The scattering length of the potential e^(−r²) + 4e^(−4r²) in the s wave, bounded by its Born series

In the continuum in three dimensions, H = −∇² + g v(r) (ħ = 1, mass ½), with v(r) = e^(−r²) + 4e^(−4r²). At zero energy and ℓ = 0 the radial function R approaches 1 − a/r. How tightly do N Born terms confine a at g = −1.29 and g = 4, and what changes with ℓ = 1?

Bounds are rounded outwards (lower ones down, upper ones up), as is the limit on the eigenvalues x, but coefficients in formulas go to the nearest. Percentages, except shares of μ, come from the printed numbers.

In the Born series a = m₀g − m₁g² + m₂g³ − …, each order inserts v and the zero-energy Green function 1/max(r, s) once more. Piecewise Taylor polynomials enclose these nested integrals in 0.3 s:

m₀ = ∫ r² v dr = 3√π/8 ≈ 0.6646702
m₁ ≈ 0.4331628, m₂ ≈ 0.3044365, m₃ ≈ 0.2162163, m₄ ≈ 0.1538204, m₅ ≈ 0.1094621, m₆ ≈ 0.07789962

These are moments of a positive measure μ on the eigenvalues x of the Birman–Schwinger kernel K = √v (−∇²)⁻¹ √v, and a = ∫ g dμ/(1 + gx). Here Tr K = 1 and Tr K² ≈ 0.52583, which exceeds each x², so 0 < x < 1/1.37. For g > −1.37, Jensen's inequality for dμ shows that 0.664670g/(1 + 0.651696g) is below a for repulsion and above it for attraction. For x dμ it gives a ≤ 0.664670g − 0.433163g²/(1 + 0.702822g). For (1 − 1.37x)dμ, whose mean is (m₁ − 1.37m₂)/(m₀ − 1.37m₁) ≈ 0.225792, it gives a ≥ 0.103143g/(1 + 0.225792g) + 0.561527g/(1 + 100g/137). With m₀m₂ − m₁² ≈ 0.014720, m₀m₃ − m₁m₂ ≈ 0.011842 and m₁m₃ − m₂² ≈ 0.00097531, the two-point Gauss rule sharpens the first formula to (0.664670g + 0.101559g²)/(1 + 0.804492g + 0.0662579g²). Decimals are shown rounded, while these formulas, the Born sums and the bounds use unrounded ones. The tables use such rules for N moments, fixing nodes at the ends of the range as needed (Radau, Lobatto), and gaps are relative to a as found by direct integration.

At g = −1.29 the sector has no bound state, since 1.29 < 1.37:
N | Born sum | lower | upper | gap
1 | −0.8574 | −14.69 | −0.85 | 145%
2 | −1.578 | −13.21 | −5.38 | 82%
3 | −2.232 | −12.60 | −8.57 | 42%
4 | −2.831 | −11.94 | −9.500 | 26%
5 | −3.380 | −9.97 | −9.5334 | 4.6%
6 | −3.884 | −9.562 | −9.535182 | 0.28%
7 | −4.348 | −9.53572 | −9.53521379 | 0.0053%
Direct integration (uncertified) gives −9.53521460, so the four-term sum misses by 70% and the Gauss rule by 0.37%.

At g = 4 the series diverges, its radius being below m₀/m₁ ≈ 1.534:
N | Born sum | lower | upper | gap
1 | 2.659 | 0.678 | 2.66 | 244%
2 | −4.272 | 0.737 | 0.891 | 19%
3 | 15.21 | 0.789 | 0.841 | 6.4%
4 | −40.14 | 0.8115 | 0.828 | 2.0%
5 | 117.4 | 0.81203 | 0.81323 | 0.15%
6 | −331.0 | 0.8130247 | 0.81317 | 0.018%
7 | 945.3 | 0.8130271 | 0.81303365 | 0.00081%
Direct integration (uncertified) gives 0.81303307, so the upper bound has 91% of the slack at N = 4.

With ℓ = 1, R approaches r − a/r²:
m₀ = ∫ r⁴ v dr/3 = 9√π/64 ≈ 0.2492513
m₁ ≈ 0.02129282, m₂ ≈ 0.002678150, m₃ ≈ 0.0003766983
Now Tr K = 1/3 ≈ 0.33333 and Tr K² ≈ 0.027494, so 0 < x < 1/6. For g > −6, 0.163735g/(1 + 0.0429972g) + 0.0855159g/(1 + g/6) ≤ a ≤ 0.249251g − 0.0212928g²/(1 + 0.125777g). At g = −1.29 that is −0.36416 ≤ a ≤ −0.36383, around the integrated −0.3640030, a gap of 0.091% instead of 42%. The Gauss rule (0.249251g + 0.0216176g²)/(1 + 0.172157g + 0.00396214g²) gives a ≤ −0.3639981. Numerically, the largest x is 1/6.694 instead of 1/1.405, and its share of μ 44% instead of 90%.